A one-dimensional cluster ABCD with contact forces

The real line holds one particle A of mass 1, one particle B of mass 4, one particle C of mass 2 and a fixed centre D. H = Σpᵢ²/2mᵢ + Σgᵢⱼδ(xᵢ − xⱼ) over six pairs (ħ = 1), where g(AB) = −1, g(AC) = −2, g(AD) = 1, g(BC) = −4, g(BD) = −1 and g(CD) = −2. Is ABCD stable, and where is the bottom E of its spectrum?

Decimal bounds, including those on the margin of stability, are rounded outwards (lower ones down, upper ones up). Percentages come from the printed bounds.

A pair of reduced mass μ has the cusp exp(−κ|x|), with κ = −μg: κ(AB) = 1 × 4/5 = 4/5, κ(AC) = 2 × 2/3 = 4/3, κ(AD) = −1 × 1 = −1, κ(BC) = 4 × 4/3 = 16/3, κ(BD) = 1 × 4 = 4 and κ(CD) = 2 × 2 = 4. So AB is bound at −½ × 4/5 × 1 = −2/5, AC is bound at −½ × 4/3 × 2 = −4/3, BC is bound at −½ × 16/3 × 4 = −32/3, BD is bound at −½ × 4 × 1 = −2 and CD is bound at −½ × 4 × 2 = −4.

Share each particle's kinetic energy equally among its attractive pairs (two for A, three for B, three for C), which then have reduced masses μ(AB) = 12/7, μ(AC) = 3/2, μ(BC) = 4, μ(BD) = 12 and μ(CD) = 6. Dropping the AD repulsion leaves E ≥ −Σμg²/2 = −377/7 ≥ −53.8572.

Barta: E is at least the least Hψ/ψ of any positive ψ. The product ψ of the six cusps cancels every δ, and decays in each gap at the rate a = Σκ of the pairs spanning it. With vᵢ = −∂ᵢ ln ψ/mᵢ, the twelve orderings up to reflection have
ordering | a | v | Hψ/ψ = −Σ½mv² | probability, rounded to sum to 1
ABCD | 17/15, 29/3, 7 | −17/15, −32/15, 4/3, 0 | −1037/90 | 0.1882
ABDC | 17/15, 29/3, 32/3 | −17/15, −32/15, 0, 16/3 | −3437/90 | 0.1235
ACBD | 17/15, 137/15, 7 | −17/15, −4, 8/15, 0 | −1549/90 | 0.1992
ACDB | 17/15, 137/15, 152/15 | −17/15, −4, 0, 38/15 | −2653/90 | 0.1376
ADBC | 17/15, 152/15, 32/3 | −17/15, 0, −2/15, 16/3 | −2621/90 | 0.1178
ADCB | 17/15, 152/15, 152/15 | −17/15, 0, 0, 38/15 | −1213/90 | 0.1240
BACD | 152/15, 29/3, 7 | −38/15, 7/15, 4/3, 0 | −265/18 | 0.0210
BADC | 152/15, 29/3, 32/3 | −38/15, 7/15, 0, 16/3 | −745/18 | 0.0138
BCAD | 152/15, 152/15, 7 | −38/15, 0, 47/15, 0 | −1597/90 | 0.0201
BDAC | 152/15, 137/15, 32/3 | −38/15, 0, −23/15, 16/3 | −3821/90 | 0.0146
CABD | 32/3, 137/15, 7 | −16/3, 23/15, 8/15, 0 | −2717/90 | 0.0211
CBAD | 32/3, 152/15, 7 | −16/3, 2/15, 47/15, 0 | −601/18 | 0.0191
The least value, in BDAC, proves E ≥ −3821/90 ≥ −42.4556. The probabilities go as 1/Πa, and averaging with their unrounded values gives E ≤ −22.6034.

The v need not be a gradient. Squaring ∂ᵢ + mᵢvᵢ proves E ≥ −max Σ½mv² whenever the separation speeds of two neighbours, before and after their exchange, add up to at least −2g: 2 for AB, 4 for AC, −2 for AD, 8 for BC, 2 for BD and 4 for CD. The centre D keeps v = 0. The optimum rounds to this, with v reversed and negated in mirror images.
ordering | v | Σ½mv²
ABCD | −2.71, −3.26, 0.05, 0 | 24.92975
ABDC | −1.55, −1.9, 0, 4.05 | 24.82375
ACBD | −2.66, −4.61, 0.08, 0 | 24.8027
ACDB | −1.99, −3.76, 0, 2.08 | 24.77045
ADBC | −1.18, 0, 0.1, 4.91 | 24.8243
ADCB | −1.58, 0, 0.24, 3.43 | 24.8356
BACD | −3.49, −0.94, 0.02, 0 | 24.8024
BADC | −2.07, 0.28, 0, 4.02 | 24.7694
BCAD | −3, 0.54, 3.58, 0 | 24.6998
BDAC | −1.86, 0, −1.72, 4.05 | 24.8009
CABD | −4.92, 1.03, −0.14, 0 | 24.77605
CBAD | −4.45, 0.01, 3.18, 0 | 24.8589
In ABDC, for instance, AB has −0.35 + 2.35 = 2 with BADC, BD has 1.9 + 0.1 = 2 with ADBC and DC has 4.05 − 0.05 = 4 with ABCD. Hence E ≥ −24.92975.

For an upper bound, let the rate in a gap depend freely on the two groups that it separates: a = 1.7 for A–BCD, 10.9 for B–ACD, 9.6 for C–ABD, 9.9 for D–ABC, 11 for AB–CD, 9.7 for AC–BD and 11.4 for AD–BC.
ordering | probability, rounded to sum to 1 | v | Σ½mv² | contacts Σga
ABCD | 0.1411 | −1.7, −2.325, 0.55, 0 | 12.56 | −1.7 − 44 − 19.8 = −65.5
ABDC | 0.1455 | −1.7, −2.325, 0, 4.8 | 35.30 | −1.7 − 11 − 19.2 = −31.9
ACBD | 0.1600 | −1.7, −4, −0.05, 0 | 17.45 | −3.4 − 38.8 − 9.9 = −52.1
ACDB | 0.1453 | −1.7, −4, 0, 2.725 | 32.30 | −3.4 − 19.4 − 10.9 = −33.7
ADBC | 0.1404 | −1.7, 0, 0.45, 4.8 | 24.89 | 1.7 − 11.4 − 38.4 = −48.1
ADCB | 0.1237 | −1.7, 0, 0.25, 2.725 | 16.36 | 1.7 − 22.8 − 43.6 = −64.7
BACD | 0.0220 | −2.725, −0.1, 0.55, 0 | 15.16 | −10.9 − 22 − 19.8 = −52.7
BADC | 0.0227 | −2.725, −0.1, 0, 4.8 | 37.90 | −10.9 + 11 − 19.2 = −19.1
BCAD | 0.0212 | −2.725, −0.25, 1.5, 0 | 16.04 | −43.6 − 22.8 + 9.9 = −56.5
BDAC | 0.0257 | −2.725, 0, 0.1, 4.8 | 37.90 | −10.9 + 9.7 − 19.2 = −20.4
CABD | 0.0283 | −4.8, −0.1, −0.05, 0 | 23.05 | −19.2 − 9.7 − 9.9 = −38.8
CBAD | 0.0241 | −4.8, −0.45, 1.5, 0 | 24.57 | −38.4 − 11.4 + 9.9 = −39.9
The unrounded entries give E ≤ −23.5821, and sums of 3, 8 and 24 such functions give −23.6736, −23.9341 and −24.0519 (1.0 s).

Against E ≤ −24.0519, relative gaps are 124% for shared kinetic energy, 77% for Barta and 3.2% for the unrounded v, whose bound is −24.8169 (20 ms). Dropping the AD repulsion lowers that to −26.406. Uncertified, the optimum's multipliers (and the trial state) give probability 0.175 (0.159) to ABDC, 0.167 (0.158) to ACDB and 0.156 (0.149) to ADBC, the trial state's three likeliest orderings, while ⟨δ⟩ is 1.60 (1.56) for AB, 1.83 (1.62) for AC, 1.24 (1.36) for AD, 6.50 (6.34) for BC, 6.58 (6.87) for BD and 6.53 (6.14) for CD.

The same bound on the fragments gives thresholds of at least −22.8061 for A + BCD, at least −13.8604 for D + ABC, −32/3 for AD + BC, at least −5.0088 for B + ACD, −22/5 for AB + CD, −10/3 for AC + BD and at least −2.1147 for C + ABD. So ABCD is stable, by at least 1.2458, or about 5.2% of |E|.